A Peierls distortion of the spinless t–V model on the zigzag ladder at n = 1/2

Spinless fermions move on an infinite one-dimensional lattice with sites A and B in each cell. Each cell's bonds, with the far end's cell offset in brackets, are of two types:
  α (first neighbours): A–B, B–A(1), with t = 1, V = 1.5
  β (second neighbours): A–A(1), B–B(1), with t = 0.5, V = 0.75
Each site has four bonds.

  H = Σ_bonds [−t T_ij + V q_i q_j],

with T_ij = c†_i c_j + h.c. and q_i = n_i − ½. There are n = 1/2 fermions per site, or 1 per cell, and e is the ground-state energy per site. A static distortion multiplies t by 1 + u on A–A(1), and by 1 − u on B–B(1), at an elastic cost Ku² per site, with |u| ≤ 1. For which K does the minimum of Φ = e(u) + Ku² provably lie at u ≠ 0, and where?

Bounds on e, Φ and |u| are rounded outwards (lower ones down, upper ones up), and the limits on K down. Gaps come from the printed numbers.

Lower bounds come from Anderson's argument. In a symmetry-averaged state equivalent terms have equal means, so one cell of H − μ Σ q_i has the same mean as any cluster operator h with the same total coefficient for each type of term. That mean is at least the lowest level of h over all particle numbers. All sites are equivalent. At u ≠ 0 only the symmetries that keep the distortion count, so some types split. The coefficients are optimized on the sites A0 B0 A1 B1 A2 B2, and then on A0 B0 A1 B1 A2 B2 A3 B3 A4 B4 A5 B5 A6, there with T_ij and q_i q_j allowed on further pairs, in 6 s a point. Sites are named by position, so B1 is site B of cell 1. Upper bounds are from matrix-product states of bond dimension up to 56. The gap between the two is given relative to the energy 0.7975 that the undistorted trial state gains over uncorrelated sites, filled at random. These have energy 0.

At u = 0, with sites numbered from 1 as listed, the coefficients on six sites, at μ = 0.97, round to
  h = −0.44(T_12 + T_56)/2 − 1.18(T_23 + T_45)/2 − 0.38 T_34 − 0.63(T_13 + T_46)/2 − 0.37(T_24 + T_35)/2 + 0.04(q_1 q_2 + q_5 q_6)/2 + 0.91(q_2 q_3 + q_4 q_5)/2 + 2.05 q_3 q_4 − 0.03(q_1 q_3 + q_4 q_6)/2 + 1.53(q_2 q_4 + q_3 q_5)/2 − 0.14(q_1 + q_6)/2 − 0.94(q_2 + q_5)/2 − 0.86(q_3 + q_4)/2.
With 0, 1, 2, … fermions the lowest levels are about 2.09, −0.75, −1.671, −1.678, −1.669, −1.56, 0.15. The proved minimum gives e ≥ −1.6778/2 = −0.8389. A separate certificate, not shown, has less rounded coefficients, and its own minimum over all particle numbers gives −0.8387.

At u = 0.5, the coefficients on six sites, at μ = 1.401, round to
  h = −0.384 T_12 − 0.316 T_23 − 0.559 T_34 − 0.667 T_45 − 0.074 T_56 − 0.322 T_13 − 0.428 T_35 − 0.173 T_24 − 0.077 T_46 + 0.344 q_1 q_2 + 1.498 q_2 q_3 + 1.181 q_3 q_4 + 0.055 q_4 q_5 − 0.078 q_5 q_6 + 0.521 q_1 q_3 + 0.229 q_3 q_5 + 0.853 q_2 q_4 − 0.103 q_4 q_6 − 0.231 q_1 − 0.765 q_3 − 0.405 q_5 − 0.593 q_2 − 0.816 q_4 + 0.008 q_6.
The levels are about 2.53, −0.63, −1.712, −1.712, −1.712, −1.63, −0.28. The proved minimum gives e ≥ −1.7123/2 ≥ −0.8562. A separate certificate with less rounded coefficients gives −0.8561.

The table's other lower bounds, including all those on 13 sites, come from separate certificates that are not shown. Unless stated otherwise, what follows uses the better lower bound in each row.
u | lower bound, 6 sites | lower bound, 13 sites | upper bound | gap
0 | −0.8387 | −0.8050 | −0.7975 | 0.94%
0.1 | −0.8394 | −0.8068 | – | –
0.2 | −0.8415 | −0.8118 | −0.8087 | 0.39%
0.3 | −0.8450 | −0.8196 | −0.8178 | 0.23%
0.4 | −0.8499 | −0.8294 | −0.8285 | 0.11%
0.5 | −0.8561 | −0.8408 | −0.8404 | 0.050%
0.6 | −0.8638 | −0.8536 | −0.8534 | 0.025%
0.8 | −0.8892 | −0.8824 | −0.8823 | 0.013%
1 | −0.9282 | −0.9147 | – | –

The lattice distorts if some trial state has Φ below the lower bound at u = 0:
  u = 0.2: (−0.8050 + 0.8087)/0.2² proves it for K < 0.092
  u = 0.3: (−0.8050 + 0.8178)/0.3² proves it for K < 0.142
  u = 0.4: (−0.8050 + 0.8285)/0.4² proves it for K < 0.146
  u = 0.5: (−0.8050 + 0.8404)/0.5² proves it for K < 0.141
  u = 0.6: (−0.8050 + 0.8534)/0.6² proves it for K < 0.134
  u = 0.8: (−0.8050 + 0.8823)/0.8² proves it for K < 0.120
So u ≠ 0 for every K < 0.146. The bound from six sites would reach K < 0.068. If the trial energy at u = 0 were exact, the limit would be 0.280.

A symmetry reverses u, and e is concave in u since H is linear in it. So between grid points e lies above the chords of the lower bounds. At K = 0.12 the best trial state has Φ ≤ −0.8404 + 0.12 × 0.5² ≤ −0.8104.
range of u | slope of the chord | Φ is at least | verdict
0 to 0.1 | −0.018 | −0.8057 | excluded
0.1 to 0.2 | −0.05 | −0.8070 | excluded
0.2 to 0.3 | −0.078 | −0.8088 | excluded
0.3 to 0.4 | −0.098 | −0.8102 | excluded
0.4 to 0.5 | −0.114 | −0.8109 | possible
0.5 to 0.6 | −0.128 | −0.8110 | possible
0.6 to 0.8 | −0.144 | −0.8104 | possible
0.8 to 1 | −0.1615 | −0.8056 | excluded
Solving for the crossings, and rounding outwards, leaves 0.41 ≤ |u| ≤ 0.6.

At K = 0.081, u = 0.8 gives Φ ≤ −0.8304, which leaves 0.78 ≤ |u| ≤ 1. At K = 0.2, u = 0.2 gives Φ ≤ −0.8007, which leaves |u| ≤ 0.34. At K = 0.7, u = 0 gives Φ ≤ −0.7975, which leaves |u| ≤ 0.13.